Rotating before bounding: eight Majorana fermions with eight couplings

The γᵢ are Hermitian, with γᵢγⱼ + γⱼγᵢ = 2δᵢⱼ, and act on 16 states, of both fermion parities. A string is a Hermitian product such as iγ₁γ₂, and squares to 1. Enclose the lowest eigenvalue E₀ of
  (a) H = iγ₁γ₇ + 2iγ₂γ₇ + γ₁γ₂γ₃γ₄ − 3γ₁γ₄γ₅γ₈ − γ₁γ₅γ₆γ₇ + 3γ₁γ₅γ₇γ₈ − γ₂γ₅γ₆γ₇ − 3γ₄γ₅γ₆γ₇
  (b) H = iγ₁γ₇ + 3iγ₂γ₇ + 2γ₁γ₂γ₃γ₄ + γ₁γ₄γ₅γ₈ − 3γ₁γ₅γ₆γ₇ − γ₁γ₅γ₇γ₈ + 2γ₂γ₅γ₆γ₇ + γ₄γ₅γ₆γ₇

Bounds, including intermediate ones, are rounded outwards (lower ones down, upper ones up). Percentages come from the rounded numbers as printed.

(a) A sum Σ aP of mutually anticommuting strings squares to Σ a², so it is at least −√(Σ a²). Splitting the terms into such groups,
  γ₁γ₂γ₃γ₄ + iγ₁γ₇ + 2iγ₂γ₇ − 3γ₄γ₅γ₆γ₇ ≥ −√(1 + 1 + 4 + 9) = −√15
  −γ₁γ₅γ₆γ₇ − γ₂γ₅γ₆γ₇ ≥ −√(1 + 1) = −√2
  −3γ₁γ₄γ₅γ₈ + 3γ₁γ₅γ₇γ₈ ≥ −√(9 + 9) = −3√2
and E₀ ≥ −4√2 − √15 ≥ −9.5299.

A unitary U = exp(iθG/2) keeps the spectrum but changes this bound, so G and θ can be chosen to improve it. A string P that anticommutes with G becomes U†PU = cP + i·sPG, where c = cos θ and s = sin θ. G = γ₂γ₄γ₅γ₆ with c = 0.6, s = −0.8 sends
  2iγ₂γ₇ → (6i/5)γ₂γ₇ + 1.6γ₄γ₅γ₆γ₇, 3γ₁γ₅γ₇γ₈ → 1.8γ₁γ₅γ₇γ₈ − (12i/5)γ₁γ₂γ₄γ₆γ₇γ₈, −γ₂γ₅γ₆γ₇ → −0.6γ₂γ₅γ₆γ₇ − (4i/5)γ₄γ₇, −3γ₄γ₅γ₆γ₇ → −1.8γ₄γ₅γ₆γ₇ + (12i/5)γ₂γ₇
and gives H′ = iγ₁γ₇ + (18i/5)γ₂γ₇ − 0.2γ₄γ₅γ₆γ₇ + γ₁γ₂γ₃γ₄ − 3γ₁γ₄γ₅γ₈ − γ₁γ₅γ₆γ₇ + 1.8γ₁γ₅γ₇γ₈ − (12i/5)γ₁γ₂γ₄γ₆γ₇γ₈ − 0.6γ₂γ₅γ₆γ₇ − (4i/5)γ₄γ₇.
G = iγ₁γ₄ with c = 0.6, s = −0.8 sends
  iγ₁γ₇ → (3i/5)γ₁γ₇ + (4i/5)γ₄γ₇, −0.2γ₄γ₅γ₆γ₇ → −0.12γ₄γ₅γ₆γ₇ + 0.16γ₁γ₅γ₆γ₇, −γ₁γ₅γ₆γ₇ → −0.6γ₁γ₅γ₆γ₇ − 0.8γ₄γ₅γ₆γ₇, 1.8γ₁γ₅γ₇γ₈ → 1.08γ₁γ₅γ₇γ₈ + 1.44γ₄γ₅γ₇γ₈, −(4i/5)γ₄γ₇ → −(12i/25)γ₄γ₇ + (16i/25)γ₁γ₇
and gives H″ = (31i/25)γ₁γ₇ + (8i/25)γ₄γ₇ + (18i/5)γ₂γ₇ − 0.92γ₄γ₅γ₆γ₇ − 0.44γ₁γ₅γ₆γ₇ + γ₁γ₂γ₃γ₄ − 3γ₁γ₄γ₅γ₈ + 1.08γ₁γ₅γ₇γ₈ + 1.44γ₄γ₅γ₇γ₈ − (12i/5)γ₁γ₂γ₄γ₆γ₇γ₈ − 0.6γ₂γ₅γ₆γ₇.
G = γ₁γ₄γ₅γ₈ with c = 0.96, s = −0.28 sends
  (31i/25)γ₁γ₇ → (744i/625)γ₁γ₇ − 0.3472γ₄γ₅γ₇γ₈, (8i/25)γ₄γ₇ → (192i/625)γ₄γ₇ + 0.0896γ₁γ₅γ₇γ₈, 1.08γ₁γ₅γ₇γ₈ → 1.0368γ₁γ₅γ₇γ₈ − (189i/625)γ₄γ₇, 1.44γ₄γ₅γ₇γ₈ → 1.3824γ₄γ₅γ₇γ₈ + (252i/625)γ₁γ₇, −(12i/5)γ₁γ₂γ₄γ₆γ₇γ₈ → −(288i/125)γ₁γ₂γ₄γ₆γ₇γ₈ + 0.672γ₂γ₅γ₆γ₇, −0.6γ₂γ₅γ₆γ₇ → −0.576γ₂γ₅γ₆γ₇ − (21i/125)γ₁γ₂γ₄γ₆γ₇γ₈
and gives H‴ = (996i/625)γ₁γ₇ + 1.0352γ₄γ₅γ₇γ₈ + (3i/625)γ₄γ₇ + 1.1264γ₁γ₅γ₇γ₈ + (18i/5)γ₂γ₇ − 0.92γ₄γ₅γ₆γ₇ − 0.44γ₁γ₅γ₆γ₇ + γ₁γ₂γ₃γ₄ − 3γ₁γ₄γ₅γ₈ − (309i/125)γ₁γ₂γ₄γ₆γ₇γ₈ + 0.096γ₂γ₅γ₆γ₇.

Grouping again,
  γ₁γ₂γ₃γ₄ + (996i/625)γ₁γ₇ + (18i/5)γ₂γ₇ − 0.92γ₄γ₅γ₆γ₇ + 1.0352γ₄γ₅γ₇γ₈ ≥ −4.292
  (3i/625)γ₄γ₇ − 0.44γ₁γ₅γ₆γ₇ + 0.096γ₂γ₅γ₆γ₇ ≥ −0.451
  −3γ₁γ₄γ₅γ₈ + 1.1264γ₁γ₅γ₇γ₈ − (309i/125)γ₁γ₂γ₄γ₆γ₇γ₈ ≥ −4.048
so E₀ ≥ −8.791.

For an upper bound, use the original H and start from the uniform mixture with iγ₂γ₇ = −1, γ₁γ₄γ₅γ₈ = 1. Apply U in turn for
  G = γ₂γ₄γ₅γ₆, c₁ = 3/5, s₁ = −4/5
  G = iγ₄γ₇, c₂ = 4/5, s₂ = 3/5
  G = γ₁γ₃γ₄γ₇, c₃ = 12/13, s₃ = 5/13
  G = γ₁γ₂γ₅γ₆, c₄ = 12/13, s₄ = 5/13
Only products of the fixed strings have nonzero means in the starting state, so ⟨iγ₁γ₇⟩ = ⟨γ₂γ₅γ₆γ₇⟩ = 0, ⟨iγ₂γ₇⟩ = −c₁c₂c₃c₄ = −1728/4225, ⟨γ₁γ₂γ₃γ₄⟩ = −c₁c₂s₃ = −12/65, ⟨γ₁γ₄γ₅γ₈⟩ = c₂ = 4/5, ⟨γ₁γ₅γ₆γ₇⟩ = c₁c₂c₃s₄ = 144/845, ⟨γ₁γ₅γ₇γ₈⟩ = −s₂ = −3/5, ⟨γ₄γ₅γ₆γ₇⟩ = −s₁ = 4/5. This gives ⟨H⟩ = 2·(−1728/4225) − 12/65 − 3·(4/5) − 144/845 + 3·(−3/5) − 3·(4/5) ≤ −7.7730.

Hence −8.791 ≤ E₀ ≤ −7.7730, a gap of 13% of the trial energy's depth below the spectrum's mean (at 0). Numerically (uncertified) E₀ ≈ −8.2533, so the lower bound has 53% of the slack.

(b) Grouping the terms,
  2γ₁γ₂γ₃γ₄ + 3iγ₂γ₇ − 3γ₁γ₅γ₆γ₇ + γ₄γ₅γ₆γ₇ ≥ −√(4 + 9 + 9 + 1) = −√23
  iγ₁γ₇ + 2γ₂γ₅γ₆γ₇ + γ₁γ₄γ₅γ₈ ≥ −√(1 + 4 + 1) = −√6
  −γ₁γ₅γ₇γ₈ ≥ −1
and E₀ ≥ −1 − √6 − √23 ≥ −8.2454.

G = γ₁γ₂γ₅γ₆ with c = 0.6, s = 0.8 sends
  iγ₁γ₇ → (3i/5)γ₁γ₇ − 0.8γ₂γ₅γ₆γ₇, 3iγ₂γ₇ → (9i/5)γ₂γ₇ + 2.4γ₁γ₅γ₆γ₇, −3γ₁γ₅γ₆γ₇ → −1.8γ₁γ₅γ₆γ₇ + (12i/5)γ₂γ₇, 2γ₂γ₅γ₆γ₇ → 1.2γ₂γ₅γ₆γ₇ + (8i/5)γ₁γ₇
and gives H′ = (11i/5)γ₁γ₇ + 0.4γ₂γ₅γ₆γ₇ + (21i/5)γ₂γ₇ + 0.6γ₁γ₅γ₆γ₇ + 2γ₁γ₂γ₃γ₄ + γ₁γ₄γ₅γ₈ − γ₁γ₅γ₇γ₈ + γ₄γ₅γ₆γ₇.
G = iγ₁γ₄ with c = 0.96, s = −0.28 sends
  (11i/5)γ₁γ₇ → (264i/125)γ₁γ₇ + (77i/125)γ₄γ₇, 0.6γ₁γ₅γ₆γ₇ → 0.576γ₁γ₅γ₆γ₇ + 0.168γ₄γ₅γ₆γ₇, −γ₁γ₅γ₇γ₈ → −0.96γ₁γ₅γ₇γ₈ − 0.28γ₄γ₅γ₇γ₈, γ₄γ₅γ₆γ₇ → 0.96γ₄γ₅γ₆γ₇ − 0.28γ₁γ₅γ₆γ₇
and gives H″ = (264i/125)γ₁γ₇ + (77i/125)γ₄γ₇ + 0.4γ₂γ₅γ₆γ₇ + (21i/5)γ₂γ₇ + 0.296γ₁γ₅γ₆γ₇ + 1.128γ₄γ₅γ₆γ₇ + 2γ₁γ₂γ₃γ₄ + γ₁γ₄γ₅γ₈ − 0.96γ₁γ₅γ₇γ₈ − 0.28γ₄γ₅γ₇γ₈.

Grouping again,
  2γ₁γ₂γ₃γ₄ + (264i/125)γ₁γ₇ + (21i/5)γ₂γ₇ + 1.128γ₄γ₅γ₆γ₇ − 0.28γ₄γ₅γ₇γ₈ ≥ −5.24
  (77i/125)γ₄γ₇ + γ₁γ₄γ₅γ₈ − 0.96γ₁γ₅γ₇γ₈ ≥ −1.517
  0.296γ₁γ₅γ₆γ₇ + 0.4γ₂γ₅γ₆γ₇ ≥ −0.498
so E₀ ≥ −7.255.

For an upper bound, use the original H and start from the uniform mixture with γ₁γ₅γ₆γ₇ = 1, γ₁γ₄γ₅γ₈ = −1. Apply U in turn for
  G = γ₁γ₂γ₅γ₆, c₁ = 21/29, s₁ = −20/29
  G = iγ₁γ₂γ₄γ₆γ₇γ₈, c₂ = 4/5, s₂ = 3/5
  G = iγ₂γ₃γ₄γ₅γ₆γ₇, c₃ = 4/5, s₃ = −3/5
Then ⟨iγ₁γ₇⟩ = ⟨γ₁γ₅γ₇γ₈⟩ = ⟨γ₄γ₅γ₆γ₇⟩ = 0, ⟨iγ₂γ₇⟩ = s₁ = −20/29, ⟨γ₁γ₂γ₃γ₄⟩ = c₁c₂s₃ = −252/725, ⟨γ₁γ₄γ₅γ₈⟩ = −c₂ = −4/5, ⟨γ₁γ₅γ₆γ₇⟩ = c₁c₂c₃ = 336/725, ⟨γ₂γ₅γ₆γ₇⟩ = −s₂ = −3/5. This gives ⟨H⟩ = 3·(−20/29) + 2·(−252/725) − 4/5 − 3·(336/725) + 2·(−3/5) = −4462/725 ≤ −6.1544.

Hence −7.255 ≤ E₀ ≤ −6.1544, a gap of 18% of the trial energy's depth below the spectrum's mean (at 0). Numerically E₀ ≈ −6.7264, so the upper bound has 52% of the slack.